From D towards DQG, one inequality at a time: aniline (C₆H₇N), (8e, 7o)

The model geometry is Cs, with these bond lengths in Å: C1–N 1.38; C1–C2, C1–C6 1.40; C2–C3, C5–C6 1.38; C3–C4, C4–C5 1.39; N–H1, N–H2 1.01; C2–H3, C6–H7 1.08; C3–H4, C5–H6 1.08; C4–H5 1.08. Angles: C2–C1–N 121°, C3–C2–C1 120°, C4–C3–C2 120°, H1–N–C1 116°, H3–C2–C1 119°, H4–C3–C2 120°. Dihedrals: C3–C2–C1–N 176°, C4–C3–C2–C1 0°, C2–C1–N–H1 161°, H3–C2–C1–N −3°, H4–C3–C2–C1 180°, H5–C4–C3–C2 180°, C6–C1–N–H1 about 6°. H is the Coulomb Hamiltonian of 8 electrons in the 7 natural orbitals of a ¹A′ CASSCF/6-31G solution, with 21 inner orbitals (13 a′, 8 a″) kept full. This finite model is defined by its integrals in double precision, and its lower bounds say nothing about the continuum.

Orbitals (Cs labels; main atomic weights):
1 (a′): σ(C–N, C–C); N 2p 63%, C1 2s 14%
2 (a′): π(C–C); C2/C6 2p 37%, C3/C5 2p 34%
3 (a″): π(C2–C3, C5–C6); C2/C6 2p 51%, C3/C5 2p 49%
4 (a′): π(C–C); C4 2p 37%, C1 2p 23%, C2/C6 2p 19%
5 (a′): π*(C–N, C–C); C4 2p 32%, C1 2p 30%, C3/C5 2p 20%
6 (a″): π*(C2–C3, C5–C6); C3/C5 2p 51%, C2/C6 2p 49%
7 (a′): π*(C–C); C2/C6 2p 34%, C3/C5 2p 30%, C1 2p 19%

The determinant Φ with occupations |2222000⟩ lies at −285.5949 hartree. E is H's lowest singlet eigenvalue, in millihartree (mEh) from there, and −E will be called the correlation energy. Starting from the D lower bound, how much does each short violated inequality of type Q or G buy?

Energy bounds are rounded outwards (lower ones down, upper ones up). The gaps and percentages that follow come from the printed numbers.

⟨H⟩ is linear in the one- and two-electron density matrices (the moments), so its minimum under conditions that every state obeys is a lower bound, here certified in interval arithmetic. The minimizing moments are called the optimum. With annihilators a, occupations n = a†a and their total N, ⟨B†B⟩ ≥ 0 for any linear combination B of monomials aa (D), a†a† (Q) or a†a (G). The moments are spin-invariant, and obey the sum rules ⟨X(N − 8)⟩ = ⟨XS_z⟩ = 0 for X = 1 or a†a.

Full CI (260 ¹A′ functions) gives a state Ψ with the leading weights |2222000⟩ 0.875, |2211110⟩ 0.032, |2220200⟩ 0.027, |2202020⟩ 0.022, |2121101⟩ 0.014, |2112011⟩ 0.014 and occupations 1.998, 1.957, 1.899, 1.888, 0.112, 0.105, 0.043. Ψ proves E ≤ −78.78 and is numerically exact, so a lower bound's gap to that is its own slack. D gives E ≥ −3005.6, a gap of 3715% of the correlation energy, and DQG gives E ≥ −91.58 (16%, in 0.2 s). Each step below finds a few monomials that expose a violation in the last optimum, imposes the condition on all their combinations (a small block of its matrix), and minimizes again. Progress is given as a share of the way from D to DQG. Moments are uncertified, and those of the D optimum include the occupations 3.838, 2.284, 0.001, 1.802, 0.070, 0.001, 0.004.

Step 1. The optimum violates G on orbitals 1 [σ(C–N, C–C)] and 2 [π(C–C)]. For B = a†₁↑a₂↓, B†B = (1−n₁↑)n₂↓ = n₂↓ − n₁↑n₂↓ has the mean 0.001 in Ψ, but −3.058 in that optimum. Then E ≥ −2511.6, up by 494.0, and 17% of the way.

Step 2. The optimum violates G on orbitals 1 [σ(C–N, C–C)] and 2, 4 [π(C–C)]. Take B₁ = a†₁↑a₄↑ and B₂ = a†₂↑a₄↑.
rounded mean of | Ψ | after step 1
B₁†B₁ = (1−n₁↑)n₄↑ = n₄↑ − n₁↑n₄↑ | 0.001 | −0.468
B₂†B₂ = (1−n₂↑)n₄↑ = n₄↑ − n₂↑n₄↑ | 0.020 | −0.696
B₁†B₂ = −n₄↑a†₂↑a₁↑ | 0.000 | −1.927
The last column's −0.696 for B₂ is already impossible, and the cross term makes it worse. For B = B₁ + B₂, ⟨B†B⟩ = −0.468 − 0.696 − 2×1.927 = −5.018, against 0.021 in Ψ. Then E ≥ −2249.1, up by 262.5, and 26% of the way.

Step 3. The optimum violates G on orbitals 1 [σ(C–N, C–C)] and 3 [π(C2–C3, C5–C6)]. For B = a†₁↑a₃↓, B†B = (1−n₁↑)n₃↓ = n₃↓ − n₁↑n₃↓ has the mean 0.001 in Ψ, but −2.091 in that optimum. Then E ≥ −2150.7, up by 98.4, and 29% of the way.

Step 4. The optimum violates G on orbitals 1 [σ(C–N, C–C)] and 2, 4 [π(C–C)]. Take B₁ = a†₂↓a₄↓ and B₂ = a†₁↑a₂↑.
rounded mean of | Ψ | after step 3
B₁†B₁ = (1−n₂↓)n₄↓ = n₄↓ − n₂↓n₄↓ | 0.020 | 0.000
B₂†B₂ = (1−n₁↑)n₂↑ = n₂↑ − n₁↑n₂↑ | 0.001 | −0.495
B₁†B₂ = a†₄↓a₂↓a†₁↑a₂↑ = a†₁↑a†₄↓a₂↓a₂↑ | 0.000 | 1.586
The last column's −0.495 for B₂ is already impossible, and the cross term makes it worse. For B = B₁ − B₂, ⟨B†B⟩ = 0.000 − 0.495 − 2×1.586 = −3.667, against 0.021 in Ψ. Then E ≥ −2095.4, up by 55.3, and 31% of the way.

Step 5. The optimum violates Q on orbital 1 [σ(C–N, C–C)]. For B = a†₁↑a†₁↓, B†B = (1−n₁↑)(1−n₁↓) = 1 − n₁↑ − n₁↓ + n₁↑n₁↓ has the mean 0.001 in Ψ, but −0.966 in that optimum. Then E ≥ −1873.6, up by 221.8, and 39% of the way.

Step 6. The optimum violates G on orbitals 2 [π(C–C)] and 3 [π(C2–C3, C5–C6)]. Take B₁ = a†₃↑a₂↓ and B₂ = a†₂↑a₃↓.
rounded mean of | Ψ | after step 5
B₁†B₁ = n₂↓(1−n₃↑) = n₂↓ − n₂↓n₃↑ | 0.042 | 0.459
B₂†B₂ = (1−n₂↑)n₃↓ = n₃↓ − n₂↑n₃↓ | 0.013 | −0.182
B₁†B₂ = a†₂↓a₃↑a†₂↑a₃↓ = −a†₂↑a†₂↓a₃↓a₃↑ | −0.009 | 1.937
The last column's −0.182 for B₂ is already impossible, and the cross term makes it worse. For B = B₁ − B₂, ⟨B†B⟩ = 0.459 − 0.182 − 2×1.937 = −3.597, against 0.073 in Ψ. Then E ≥ −1824.2, up by 49.4, and 41% of the way.

Step 7. The optimum violates G on orbitals 2, 4 [π(C–C)]. Take B₁ = a†₂↑a₄↑ and B₂ = a†₄↓a₂↓.
rounded mean of | Ψ | after step 6
B₁†B₁ = (1−n₂↑)n₄↑ = n₄↑ − n₂↑n₄↑ | 0.020 | 0.000
B₂†B₂ = n₂↓(1−n₄↓) = n₂↓ − n₂↓n₄↓ | 0.055 | −0.127
B₁†B₂ = a†₄↑a₂↑a†₄↓a₂↓ = a†₄↑a†₄↓a₂↓a₂↑ | 0.009 | −1.544
The last column's −0.127 for B₂ is already impossible, and the cross term makes it worse. For B = B₁ + B₂, ⟨B†B⟩ = 0.000 − 0.127 − 2×1.544 = −3.215, against 0.093 in Ψ. Then E ≥ −1731.7, up by 92.5, and 44% of the way.

Step 8. The optimum violates G on orbitals 1 [σ(C–N, C–C)] and 2, 4 [π(C–C)]. Take B₁ = a†₄↑a₁↓ and B₂ = a†₂↑a₁↓.
rounded mean of | Ψ | after step 7
B₁†B₁ = n₁↓(1−n₄↑) = n₁↓ − n₁↓n₄↑ | 0.056 | −0.179
B₂†B₂ = n₁↓(1−n₂↑) = n₁↓ − n₁↓n₂↑ | 0.022 | −0.198
B₁†B₂ = −n₁↓a†₂↑a₄↑ | 0.000 | −0.929
The last column's −0.198 for B₂ is already impossible, and the cross term makes it worse. For B = B₁ + B₂, ⟨B†B⟩ = −0.179 − 0.198 − 2×0.929 = −2.235, against 0.078 in Ψ. Then E ≥ −1663.4, up by 68.3, and 46% of the way.

Step 9. The optimum violates G on orbitals 1 [σ(C–N, C–C)], 3 [π(C2–C3, C5–C6)] and 4 [π(C–C)]. Take B₁ = a†₁↑a₃↓ and B₂ = a†₄↑a₃↓.
rounded mean of | Ψ | after step 8
B₁†B₁ = (1−n₁↑)n₃↓ = n₃↓ − n₁↑n₃↓ | 0.001 | 0.000
B₂†B₂ = n₃↓(1−n₄↑) = n₃↓ − n₃↓n₄↑ | 0.044 | −0.297
B₁†B₂ = −n₃↓a†₄↑a₁↑ | 0.000 | 1.049
The last column's −0.297 for B₂ is already impossible, and the cross term makes it worse. For B = B₁ − B₂, ⟨B†B⟩ = 0.000 − 0.297 − 2×1.049 = −2.395, against 0.045 in Ψ. Then E ≥ −1600.9, up by 62.5, and 48% of the way.

Step 10. The optimum violates G on orbitals 2, 4 [π(C–C)] and 5 [π*(C–N, C–C)]. Take B₁ = a†₂↑a₄↑ and B₂ = a†₄↓a₅↓.
rounded mean of | Ψ | after step 9
B₁†B₁ = (1−n₂↑)n₄↑ = n₄↑ − n₂↑n₄↑ | 0.020 | 0.242
B₂†B₂ = (1−n₄↓)n₅↓ = n₅↓ − n₄↓n₅↓ | 0.039 | −0.036
B₁†B₂ = a†₄↑a₂↑a†₄↓a₅↓ = a†₄↑a†₄↓a₅↓a₂↑ | −0.001 | 1.073
The last column's −0.036 for B₂ is already impossible, and the cross term makes it worse. For B = B₁ − B₂, ⟨B†B⟩ = 0.242 − 0.036 − 2×1.073 = −1.940, against 0.061 in Ψ. Then E ≥ −1546.9, up by 54.0, and 50% of the way.

Some later steps, taken in the same way:
step | type | the block's lowest eigenvalue | E ≥ | of the way | gap over −E
15 | Q | −0.50 | −1351.9 | 57% | 1616%
20 | G | −0.38 | −1281.3 | 59% | 1526%
30 | Q | −0.29 | −1129.1 | 64% | 1333%
40 | Q | −0.26 | −979.4 | 70% | 1143%

At step 10, withdrawing the block of step 1, 2, 3, 4, 5, 6, 7, 8, 9 or 10 would cost under 0.1, 21.1, under 0.1, 12.0, 299.3, 174.6, 37.9, 96.2, 105.1 or 54.0 mEh. After step 40, the whole matrices still have an eigenvalue of −1.3 in Q and −3.5 in G.